The Neumann gap of a polyomino of 26 squares

· · · A B C ·
· · D E F · ·
· G H I J K L
· M N O P Q R
· · · S T U ·
V W X Y Z · ·

With ∂ψ/∂n = 0 on the boundary of these 26 unit squares, the continuum −∇² has λ₁ = 0. Bound λ₂. Where is its eigenfunction steepest?

Bounds are rounded outwards (lower ones down, upper ones up). Widths come from the printed bounds.

Let m be the mean of ψ on a square. Over adjacent pairs, Σ(m − m′)² ≤ ∫|∇ψ|², and the variance within the squares is at most ∫|∇ψ|²/π². Adding the variances between and within them gives 1/λ₂ ≤ 1/a + 1/π², where a is the gap of the squares' graph Laplacian.

Dropping BF, DH, FJ, MN, NO, OP, PQ, QR, ST, TU and YZ leaves a tree. Join every pair of squares by its path. By Cauchy–Schwarz, 26/a is at most the largest total length of the paths through one link.

link | smaller side | sizes | each side's summed distances to it | total length
IJ | JKLPQRTUZ | 9, 17 | 17, 43 | 9×17 + 17×17 + 9×43 = 829
IO | OSVWXY | 6, 20 | 15, 48 | 6×20 + 20×15 + 6×48 = 708
OS | SVWXY | 5, 21 | 10, 68 | 5×21 + 21×10 + 5×68 = 655
EI | ABCDEF | 6, 20 | 8, 55 | 6×20 + 20×8 + 6×55 = 610
SY | VWXY | 4, 22 | 6, 89 | 4×22 + 22×6 + 4×89 = 576
JK | KLQRU | 5, 21 | 6, 66 | 5×21 + 21×6 + 5×66 = 561
XY | VWX | 3, 23 | 3, 111 | 3×23 + 23×3 + 3×111 = 471
HI | GHMN | 4, 22 | 4, 61 | 4×22 + 22×4 + 4×61 = 420
AE | ABC | 3, 23 | 3, 77 | 3×23 + 23×3 + 3×77 = 369
JP | PTZ | 3, 23 | 3, 71 | 3×23 + 23×3 + 3×71 = 351
WX | VW | 2, 24 | 1, 134 | 2×24 + 24×1 + 2×134 = 340
AB | BC | 2, 24 | 1, 100 | 2×24 + 24×1 + 2×100 = 272
PT | TZ | 2, 24 | 1, 94 | 2×24 + 24×1 + 2×94 = 260
KL | LR | 2, 24 | 1, 90 | 2×24 + 24×1 + 2×90 = 252
KQ | QU | 2, 24 | 1, 90 | 2×24 + 24×1 + 2×90 = 252
GH | GM | 2, 24 | 1, 84 | 2×24 + 24×1 + 2×84 = 240
VW | V | 1, 25 | 0, 158 | 25 + 158 = 183
BC | C | 1, 25 | 0, 124 | 25 + 124 = 149
TZ | Z | 1, 25 | 0, 118 | 25 + 118 = 143
LR | R | 1, 25 | 0, 114 | 25 + 114 = 139
QU | U | 1, 25 | 0, 114 | 25 + 114 = 139
GM | M | 1, 25 | 0, 108 | 25 + 108 = 133
HN | N | 1, 25 | 0, 86 | 25 + 86 = 111
DE | D | 1, 25 | 0, 82 | 25 + 82 = 107
EF | F | 1, 25 | 0, 82 | 25 + 82 = 107

So a ≥ 26/829 and λ₂ ≥ 0.0312. The full Laplacian has the diagonal (2, 3, 1, 2, 4, 3, 2, 4, 4, 4, 3, 2, 2, 3, 4, 4, 4, 2, 3, 4, 2, 1, 2, 2, 3, 2). With 0.12 taken off it, the pivots are 1.88, 2.35, 0.454, 1.88, 2.58, 1.25, 1.88, 2.64, 2.57, 2.11, 2.41, 1.46, 1.19, 0.868, 0.498, −5.34, 4.80, 1.18, 3.16, 3.79, 1.44, 0.880, 0.744, 0.535, 0.679, 0.0043. Only P's is negative, so a > 0.12 and λ₂ ≥ 0.118. From above, try a bilinear ψ with these corner values:

 ·  ·  · −7 −7 −8 −8  ·
 ·  · −6 −6 −7 −7 −8  ·
 · −5 −5 −5 −5 −4 −2 −2
 · −5 −4 −3 −3 −2 −2 −2
 · −5 −4 −1  1  0 −1 −2
24 22 17  8  4  2  0  ·
24 22 17 11  6  4  ·  ·

Summed from A to Z, ∫|∇ψ|² = (4 + 4 + 4 + 6 + 16 + 40 + 4 + 16 + 24 + 30 + 16 + 0 + 6 + 34 + 64 + 58 + 16 + 4 + 258 + 52 + 28 + 24 + 150 + 360 + 160 + 48)/6 = 713/3, ∫ψ² = (1642 + 1894 + 2164 + 1092 + 1198 + 1210 + 814 + 658 + 588 + 456 + 232 + 144 + 732 + 340 + 112 + 64 + 64 + 112 + 444 + 136 + 16 + 19056 + 13764 + 6498 + 1972 + 600)/36 = 28001/18 and ∫ψ = −3/4. Without its mean, ψ gives λ₂ ≤ 0.153. On triangles of diameter h, Crouzeix–Raviart elements with Liu's correction, and conforming linear ones, give these lower and upper bounds:

h | edges | lower | upper | width/upper | time
1 | 172 | 0.127 | 0.153 | 17% | 10 ms
1/2 | 656 | 0.1345 | 0.1440 | 6.6% | 30 ms
1/4 | 2560 | 0.1372 | 0.1410 | 2.7% | 60 ms
1/8 | 10112 | 0.1383 | 0.1398 | 1.1% | 0.6 s (also bounding λ₃ to λ₆)

As the last mesh also gives λ₃ ≥ 0.307, the level is simple. An accurate trial state spends these percentages of its kinetic energy in each square, uncertified:

 ·  ·  · <1  1 <1  ·
 ·  · <1  1  2  ·  ·
 · <1  1  2  2  1 <1
 · <1  3  6  3  1 <1
 ·  ·  · 16  6  2  ·
 2 10 23 15  3  ·  ·

S, X and Y take 54% of it, on 12% of the area.